A Delsarte–Yudin test of a cyclic code of length 31 and dimension 10 over GF(2) as a ground state of 1/r⁶ on S³⁰

N = 1024 classical particles lie on the unit sphere in ℝ³¹, and r is the chord between two. The energy E sums 1/r⁶ over all 523776 pairs, and E₀ is its minimum. The candidate is the sequences of length 31 over GF(2) that obey the linear recurrence with characteristic polynomial z¹⁰ + z⁹ + z⁴ + z³ + 1, with each symbol replaced by ±1 and the whole vector normalized.

Bounds are rounded outwards (lower ones down, upper ones up). Unlike other decimals, differences from a bound (also as percentages) use its printed value, and shares of the slack are rounded so that they add up.

Words that differ in w places have the inner product 1 − (2/31)w. The code is linear, and listing it gives each word's partners as 310 at w = 12, 527 at w = 16, 186 at w = 20.

With t = x·y = 1 − r²/2, a pair has f(t) = 1/(2 − 2t)³. The zonal polynomials of S³⁰ are P₁ = t, P₂ = (31t² − 1)/30, P₃ = (11t³ − t)/10, P₄ = (385t⁴ − 66t² + 1)/320, P₅ = (259t⁵ − 70t³ + 3t)/192, P₆ = (3367t⁶ − 1295t⁴ + 105t² − 1)/2176, … Decimals are calculated from unrounded values, and then rounded.
t | partners n | f | P₂ | P₃ | P₄ | P₅
−9/31 | 186 | 29791/512000 | 5/93 | 63/29791 | −5275/923521 | 0.0016029
−1/31 | 527 | 29791/262144 | −1/31 | 95/29791 | 2689/923521 | −0.00049184
7/31 | 310 | 29791/110592 | 3/155 | −1477/148955 | −0.0042635 | 3507/28629151
So E/N = ½ Σ n f = 77.1099. The candidate's structure factors S_k = 1 + Σ n P_k are S₁ = 0, S₂ = 0, S₃ = 0, S₄ = 4480/29791, S₅ = 994560/923521, S₆ = 1.0451, so it's a 3-design. Any configuration's S_k are sums of squares, and for h = Σ c_k P_k,
2E/N = 1024c₀ − h(1) + Σ n (f − h) + Σ_(k≥1) c_k S_k.
A bound needs h ≤ f and c₁, c₂, … ≥ 0.

Interpolating f at its own −9/31, −9/31, −1/31, −1/31, 7/31, 7/31 gives Newton coefficients 29791/512000, 0.135281, 0.308523, 0.536928, 1.25534, 2.54328, and h = 0.155555 + 0.52425 P₁ + 1.09804 P₂ + 1.79634 P₃ + 1.92988 P₄ + 1.88537 P₅. It proves E₀/N ≥ 75.949, and misses the candidate by (c₄S₄ + c₅S₅)/2 ≈ 1.16.

In an ideal 5-design, the 1023 partners would have Σt = −1, Σt² = 993/31, Σt³ = −1, Σt⁴ = 683/341, Σt⁵ = −1. Gauss quadrature puts them at the roots of 5467t³ + 5115t² − 187t − 155, that is at −0.9399, −0.1715, 0.1758, with weights 1.37, 516.29, 505.33. Let h touch f nearby. The divided differences of f at −9/10, −9/10, −1/6, −1/6, 1/6, 1/6 are
order 0: 125/6859, 125/6859, 27/343, 27/343, 27/125, 27/125
order 1: 3750/130321, 0.0824904, 486/2401, 17658/42875, 486/625
order 2: 0.0732482, 0.163534, 188568/300125, 235224/214375
order 3: 0.123118, 0.435716, 1.40687
order 4: 0.293061, 0.910457
order 5: 0.578808
Newton's products expand as
t + 9/10 = 9/10 + P₁
(t + 9/10)² = 2611/3100 + (9/5) P₁ + (30/31) P₂
(t + 9/10)²(t + 1/6) = 3691/18600 + (1321/1100) P₁ + (59/31) P₂ + (10/11) P₃
(t + 9/10)²(t + 1/6)² = 88157/1227600 + (424/825) P₁ + (5069/3255) P₂ + (64/33) P₃ + (64/77) P₄
(t + 9/10)²(t + 1/6)²(t − 1/6) = 6791/1473120 + (893/11088) P₁ + (7891/19530) P₂ + (22519/18315) P₃ + (1888/1155) P₄ + (192/259) P₅
So h = 0.153961 + 0.505706 P₁ + 0.995454 P₂ + 1.39195 P₃ + 1.18972 P₄ + 0.429078 P₅. The slack f − h = (648/7822518025)(t + 9/10)²(t + 1/6)²(t − 1/6)²(9714417 − 16259444t + 6987252t²)/(1 − t)³ is nonnegative on [−1, 1). Hence E₀/N ≥ (1024c₀ − h(1))/2 ≈ (1024 × 0.153961 − 4.66587)/2, and
76.495 ≤ E₀/N ≤ 77.110.

These bounds differ by 0.615, which is 20% of the 3.12 saved over random positions. Of the slack, 10.4% comes from t = −9/31, 17.8% from t = −1/31, 19.7% from t = 7/31, 14.5% from S₄ and 37.6% from S₅.

Lower degrees give 63 (degree 1, contacts at −0.001), 68.2 (degree 2, contacts at −1, 0.03), 76.0 (degree 3, contacts at −0.193, 0.162) and 76.48 (degree 4, contacts at −1, −0.173, 0.175).